Handy–Bessis bounds for a planar rotor in the potential −cos φ − 3 cos 2φ − 4 cos 3φ

A planar rotor has H = n² + V in units of its rotational constant, with V = −cos φ − 3 cos 2φ − 4 cos 3φ and n = −i d/dφ on functions of period 2π. V has a local minimum of −8.00 at φ = 0; local minima of −2.31 at φ ≈ ±2.24; a local maximum of 2.00 at φ = π; local maxima of 5.44 at φ ≈ ±1.19. Bound the lowest level, E₀.

Bounds, including derived ones, are rounded outwards (lower ones down, upper ones up). Widths come from the printed numbers.

The lowest state has no node, so cₜ = ∫ψ cos tφ dφ are the moments of a positive measure. For a test function h, (H − E)h = R with
  R = −h″ + (−cos φ − 3 cos 2φ − 4 cos 3φ − E)h.
At E = E₀, ∫Rψ dφ = 0. Taking h = cos tφ gives
  −2cₜ₊₃ − 1.5cₜ₊₂ − 0.5cₜ₊₁ + [t² − E]cₜ − 0.5cₜ₋₁ − 1.5cₜ₋₂ − 2cₜ₋₃ = 0
With c₀ = 1, in terms of E, c₁ and c₂,
  c₃ = −0.25E − 0.25c₁ − 0.75c₂
  c₄ = (−4 + 3E − c₁ − 8Ec₁ − 11c₂)/16
  c₅ = (−36 − 5E − 73c₁ + 24Ec₁ + 173c₂ − 32Ec₂)/64
  c₆ = (−132 − 285E + 32E² − 257c₁ − 8Ec₁ − 1403c₂ + 192Ec₂)/256
  c₇ = (−1508 + 2603E − 192E² − 409c₁ − 4136Ec₁ + 256E²c₁ − 2691c₂ − 96Ec₂)/1024

Their Toeplitz matrix must be positive. Where that fails, some h has R > 0, which the integral above forbids at E₀. At E = −4,
  h = 9.72 − cos φ + 5 cos 2φ + 3 cos 3φ + cos 5φ
  h″ = cos φ − 20 cos 2φ − 27 cos 3φ − 25 cos 5φ
  R = 25.88 − 30.22 cos φ + 9.84 cos 2φ − 2.38 cos 3φ − 7.5 cos 4φ + 14.5 cos 5φ − 6.5 cos 6φ − 1.5 cos 7φ − 2 cos 8φ
R is positive, with minimum 0.12 at φ = 0. As h > 0 too, the local energy E + R/h exceeds E, and E₀ > −4 (Barta).
At E = −3,
  h = 4.3 − 13 cos φ − 5 cos 2φ − cos 4φ − cos 5φ
  h″ = 13 cos φ + 20 cos 2φ + 16 cos 4φ + 25 cos 5φ
  R = 26.9 − 22.3 cos φ − 11.9 cos 2φ + 6.8 cos 3φ + 15 cos 4φ − 17.5 cos 5φ + 2 cos 6φ + 3.5 cos 7φ + 2 cos 8φ
R is positive, with minimum 0.31 at φ ≈ ±0.345. Here h changes sign at φ ≈ ±1.02. Kept only where h < 0, so that hR < 0, the test function is a trial state of energy below E, so E₀ < −3.
The table has the best bounds found as more moments are used, each with an exactly checked h. Diagonalization guides the search for E. The interval's width is relative to the first excitation energy, E₁ − E₀ ≈ 3.82.

moments up to | largest parity block | E₀ | width | seconds
harmonic 4 | 3 | [−7.6, 4.9] | 3.3 | 0.03
harmonic 6 | 4 | [−4.9, 0.4] | 1.4 | 0.03
harmonic 8 | 5 | [−3.94, −3.11] | 0.22 | 0.04
harmonic 10 | 6 | [−3.65, −3.52] | 0.034 | 0.05
harmonic 12 | 7 | [−3.591, −3.578] | 0.0034 | 0.06
harmonic 14 | 8 | [−3.58477, −3.58377] | 2.6×10⁻⁴ | 0.07
harmonic 16 | 9 | [−3.584298, −3.584235] | 1.6×10⁻⁵ | 0.08
harmonic 20 | 11 | [−3.58426680, −3.58426665] | 3.9×10⁻⁸ | 0.1

E₀ is concave in the coefficient of cos 2φ in V, with slope ⟨cos 2φ⟩. The same method gives E₀ ≥ −3.7380277 at −3.2 and E₀ ≥ −3.4311654 at −2.8. The chords to E₀ ≤ −3.58426665 at −3 put ⟨cos 2φ⟩ in [0.7655, 0.7689], and diagonalization gives 0.7672.

Perturbation theory about the free rotor multiplies its lowest state by 1 + h₁ + h₂ + …, with
  h₁ = (36 cos φ + 27 cos 2φ + 16 cos 3φ)/36
  h₂ = (1047600 cos φ + 176400 cos 2φ + 54000 cos 3φ + 54225 cos 4φ + 22464 cos 5φ + 6400 cos 6φ)/259200
Its partial sums, of the terms as rounded, compare with the best bounds on E₀ as follows.

order | energy term | sum | (sum − nearer bound)/(E₁ − E₀)
0 and 1 | 0 | 0 | 0.94
2 | −181/72 ≈ −2.51 | −2.51 | 0.28
3 | −83/24 ≈ −3.46 | −5.97 | −0.62
4 | ≈ −7.53 | −13.50 | −2.6
5 | ≈ −7.84 | −21.34 | −4.6
6 | ≈ 11.84 | −9.50 | −1.5

Let E* be the lowest level for V = −cos φ − 3 cos 2φ − 2 cos 3φ. With test functions h,
  R = −h″ + (−cos φ − 3 cos 2φ − 2 cos 3φ − E)h
  −cₜ₊₃ − 1.5cₜ₊₂ − 0.5cₜ₊₁ + [t² − E]cₜ − 0.5cₜ₋₁ − 1.5cₜ₋₂ − cₜ₋₃ = 0
  c₃ = −0.5E − 0.5c₁ − 1.5c₂
  c₄ = −0.5 + 0.75E + 0.25c₁ − Ec₁ + 0.75c₂
  c₅ = −0.75 − 0.875E − 1.625c₁ + 1.5Ec₁ + 3.625c₂ − Ec₂
At E = −2.57,
  h = 131.3 + 166.2 cos φ + 110 cos 2φ + 50 cos 3φ + 20 cos 4φ + 7 cos 5φ + 2 cos 6φ + cos 7φ
  h″ = −166.2 cos φ − 440 cos 2φ − 450 cos 3φ − 320 cos 4φ − 175 cos 5φ − 72 cos 6φ − 49 cos 7φ
  R = 39.341 − 47.266 cos φ + 17.5 cos 2φ − 10.9 cos 3φ + 7.7 cos 4φ − 4.51 cos 5φ − 6.86 cos 6φ + 20.07 cos 7φ − 10.5 cos 8φ − 3.5 cos 9φ − cos 10φ
R is positive, with minimum 0.075 at φ = 0. Also h > 0, so E* > −2.57.
At E = −2.51,
  h = −106.7 − 190 cos φ − 103 cos 2φ − 50 cos 3φ − 20 cos 4φ − 7 cos 5φ − 2 cos 6φ − cos 7φ
  h″ = 190 cos φ + 412 cos 2φ + 450 cos 3φ + 320 cos 4φ + 175 cos 5φ + 72 cos 6φ + 49 cos 7φ
  R = 31.683 − 25.7 cos φ − 3.43 cos 2φ − 3.1 cos 3φ + 6.8 cos 4φ − 2.07 cos 5φ + 6.98 cos 6φ − 20.01 cos 7φ + 10.5 cos 8φ + 3.5 cos 9φ + cos 10φ
R is positive, with minimum 1.1 at φ ≈ ±0.271. Here h changes sign at φ ≈ ±2.04, so E* < −2.51.
Moments up to harmonic 20 put E* in [−2.54258476, −2.54258474], and E* − E₀ in [1.04168189, 1.04168206].